Spin conditions in density-matrix bounds: CH₃SiH₂ with Si–C at 3.2 Å, (5e, 5o)

The model geometry is Cs, with these bond lengths in Å: Si–C 1.89; C–H1 1.10; C–H2, C–H3 1.10; Si–H4, Si–H5 1.50. Angles: H1–C–Si 111°, H2–C–Si 111°, H4–Si–C 112°. Dihedrals: H1–C–Si–H4 61°, H2–C–Si–H4 −179°, H3–C–Si–H4 −59°. From there Si–C is set to 3.2 Å, the pieces moving rigidly. H is the Coulomb Hamiltonian of 5 electrons in the 5 natural orbitals of a ²A′ CASSCF/cc-pVDZ solution, with 10 inner orbitals (7 a′, 3 a″) kept full. This finite model is defined by its integrals in double precision, and its lower bounds say nothing about the continuum.

Orbitals (Cs labels; main atomic weights):
1 (a′): σ(C–H1); H1 1s 44%, C 2p 43%
2 (a′): σ(Si–C); Si 3p 39%, C 2p 31%
3 (a′): σ*(Si–C); Si 3p 52%, C 2p 27%
4 (a′): σ*(Si–C); Si 3p 63%, C 2p 27%
5 (a′): σ*(C–H1); H1 1s 54%, C 2p 32%

The determinant Φ with occupations |22100⟩ and unpaired spins up lies at −329.5235 hartree. E is H's lowest doublet eigenvalue, in millihartree (mEh) from there, and −E will be called the correlation energy. How much does each way of imposing the spin tighten the lower bound, and can the bounds order the doublet and the quartet of this H?

Energy bounds are rounded outwards (lower ones down, upper ones up). The gaps and percentages that follow come from the printed numbers.

⟨H⟩ is linear in the one- and two-electron density matrices (the moments), so its minimum under conditions that every state obeys is a lower bound, here certified in interval arithmetic. The minimizing moments are called the optimum. With annihilators a, occupations n = a†a and their total N, ⟨B†B⟩ ≥ 0 for any linear combination B of monomials aa (D), a†a† (Q) or a†a (G). For aaa (T1) or a†aa (T2), the three-electron terms cancel in ⟨B†B + BB†⟩ ≥ 0. T2′ is ⟨B†B + CC†⟩ ≥ 0, where C is of type a†aa and B adds single annihilators to it.

Full CI (75 ²A′ functions) gives a state Ψ with the leading weights |22100⟩ 0.824, |21110⟩ 0.064, |20120⟩ 0.057, |20210⟩ 0.020, |21020⟩ 0.017, |02102⟩ 0.0070 and occupations 1.980, 1.758, 1.003, 0.239, 0.020. Ψ proves E ≤ −79.225 and is numerically exact, so a lower bound's gap to that is its own slack. The lowest quartet (⁴A′, led by |21110⟩ 0.989, |01112⟩ 0.0087) is at most −19.810 and the lowest sextet (⁶A′, led by |11111⟩ 1.00) is at most 637.2.

With only ⟨X(N − 5)⟩ = 0, for X = 1 or a†a, every spin is admitted. ⟨X(S_z − 1/2)⟩ = 0 admits every S ≥ 1/2. ⟨S²⟩ = 3/4 can also be put on spin-averaged moments. One can also fix ⟨S²⟩ together with any S_z of the doublet. In the top component, S_z = 1/2, which is Ψ's and has 3 ↑ and 2 ↓ electrons, ⟨S₋S₊⟩ = 3/4 − 1/2×3/2 = 0, so ⟨XS₊⟩ = 0 as well.

Lower bounds on E, with gaps over the correlation energy:
imposed | moments | DQG | DQG+T1 | DQG+T1+T2′ | seconds | ⟨S²⟩ at DQG
no spin | 190 | −82.00 (3.5%) | −79.568 (0.43%) | −79.271 (0.058%) | 0.1/0.2/0.5 | 0.66
S², averaged | 190 | −81.90 (3.4%) | −79.529 (0.38%) | −79.271 (0.058%) | 0.09/0.1/0.5 | 0.75
S_z = 1/2 alone | 465 | −80.642 (1.8%) | −79.332 (0.14%) | −79.235 (0.013%) | 0.3/0.4/2.3 | 0.75
S², S_z = 1/2, S₊ | 465 | −80.631 (1.8%) | −79.330 (0.13%) | −79.234 (0.011%) | 0.3/0.4/2.4 | 0.75

The top component closes 47% of the averaged DQG gap.

Even in the top component, the DQG optimum violates T1, for example on orbitals 1 [σ(C–H1)], 2 [σ(Si–C)], 4 [σ*(Si–C)] and 5 [σ*(C–H1)]. Take B₁ = a₄↑a₁↓a₁↑ and B₂ = a₅↑a₂↓a₁↑ (braces are anticommutators).
rounded mean of | Ψ | DQG
{B₁†, B₁} = n₁↑n₁↓n₄↑ + (1−n₁↑)(1−n₁↓)(1−n₄↑) = 1 − n₁↑ − n₁↓ − n₄↑ + n₁↑n₁↓ + n₁↑n₄↑ + n₁↓n₄↑ | 0.1579 | 0.1549
{B₂†, B₂} = n₁↑n₂↓n₅↑ + (1−n₁↑)(1−n₂↓)(1−n₅↑) | 0.0007 | 0.0001
{B₁†, B₂} = [n₁↑ + (1−n₁↑)]a†₁↓a†₄↑a₅↑a₂↓ = a†₁↓a†₄↑a₅↑a₂↓ | −0.0078 | −0.0120
In the last column the cross term's size exceeds the Cauchy–Schwarz limit √(0.1549×0.0001) = 0.0039. For B = B₁ + 9B₂, ⟨B†B + BB†⟩ = 0.1549 + 81×0.0001 − 18×0.0120 = −0.0530, against 0.0742 in Ψ. Alone, this 2×2 block gives E ≥ −80.577, closing 3.8% of the gap.

There too, the DQG optimum violates T2, for example on orbitals 1 [σ(C–H1)], 2 [σ(Si–C)], 4 [σ*(Si–C)] and 5 [σ*(C–H1)]. Take B₁ = a†₂↓a₄↑a₁↑ and B₂ = a†₁↓a₅↑a₁↑.
rounded mean of | Ψ | DQG
{B₁†, B₁} = n₁↑(1−n₂↓)n₄↑ + (1−n₁↑)n₂↓(1−n₄↑) = n₂↓ − n₁↑n₂↓ + n₁↑n₄↑ − n₂↓n₄↑ | 0.1434 | 0.1407
{B₂†, B₂} = n₁↑(1−n₁↓)n₅↑ + (1−n₁↑)n₁↓(1−n₅↑) | 0.0007 | 0.0002
{B₁†, B₂} = −[n₁↑ + (1−n₁↑)]a†₁↓a†₄↑a₅↑a₂↓ = −a†₁↓a†₄↑a₅↑a₂↓ | 0.0078 | 0.0120
In the last column the cross term's size exceeds the Cauchy–Schwarz limit √(0.1407×0.0002) = 0.0053. For B = B₁ − 8B₂, ⟨B†B + BB†⟩ = 0.1407 + 64×0.0002 − 16×0.0120 = −0.0385, against 0.0634 in Ψ. Alone, this 2×2 block gives E ≥ −80.557, closing 5.3% of the gap.

With averaged moments, the DQG optimum violates T1, for example on orbitals 2 [σ(Si–C)] and 3, 4 [σ*(Si–C)]. Take B₁ = a₄↓a₄↑a₃↑, B₂ = a₄↑a₃↓a₂↑ and B₃ = a₄↑a₃↓a₃↑.
rounded mean of | averaged Ψ | DQG
{B₁†, B₁} = n₃↑n₄↑n₄↓ + (1−n₃↑)(1−n₄↑)(1−n₄↓) = 1 − n₃↑ − n₄↑ − n₄↓ + n₃↑n₄↑ + n₃↑n₄↓ + n₄↑n₄↓ | 0.4446 | 0.4642
{B₂†, B₂} = n₂↑n₃↓n₄↑ + (1−n₂↑)(1−n₃↓)(1−n₄↑) | 0.0433 | 0.0423
{B₃†, B₃} = n₃↑n₃↓n₄↑ + (1−n₃↑)(1−n₃↓)(1−n₄↑) | 0.0122 | 0.0044
{B₁†, B₂} = −[n₄↑ + (1−n₄↑)]a†₃↑a†₄↓a₃↓a₂↑ = −a†₃↑a†₄↓a₃↓a₂↑ | 0.1194 | 0.1309
{B₁†, B₃} = −[n₃↑n₄↑ − (1−n₃↑)(1−n₄↑)]a†₄↓a₃↓ = (1 − n₃↑ − n₄↑)a†₄↓a₃↓ | 0.0445 | 0.0182
{B₂†, B₃} = [n₃↓n₄↑ − (1−n₃↓)(1−n₄↑)]a†₂↑a₃↑ = −(1 − n₃↓ − n₄↑)a†₂↑a₃↑ | 0.0208 | 0.0158
For B = B₁ − 3B₂ + 3B₃, the last column gives ⟨B†B + BB†⟩ = 0.4642 + 9×0.0423 + 9×0.0044 − 6×0.1309 + 6×0.0182 − 18×0.0158 = −0.0761, against 0.1203 in the averaged Ψ.

The quartet is bounded with averaged moments and ⟨S²⟩ = 15/4. With the top component's bounds and the two trial energies, that encloses its height above the doublet.
conditions | quartet ≥ | at least | at most
DQG | −21.94 | −21.94 − (−79.225) = 57.285 | −19.810 − (−80.631) = 60.821
DQG+T1 | −19.857 | −19.857 − (−79.225) = 59.368 | −19.810 − (−79.330) = 59.520
DQG+T1+T2′ | −19.812 | −19.812 − (−79.225) = 59.413 | −19.810 − (−79.234) = 59.424
DQG proves that the doublet is the lower of the two in these orbitals, and the last rung pins the splitting to a width of 0.011, or 0.019% of the trial energies' difference.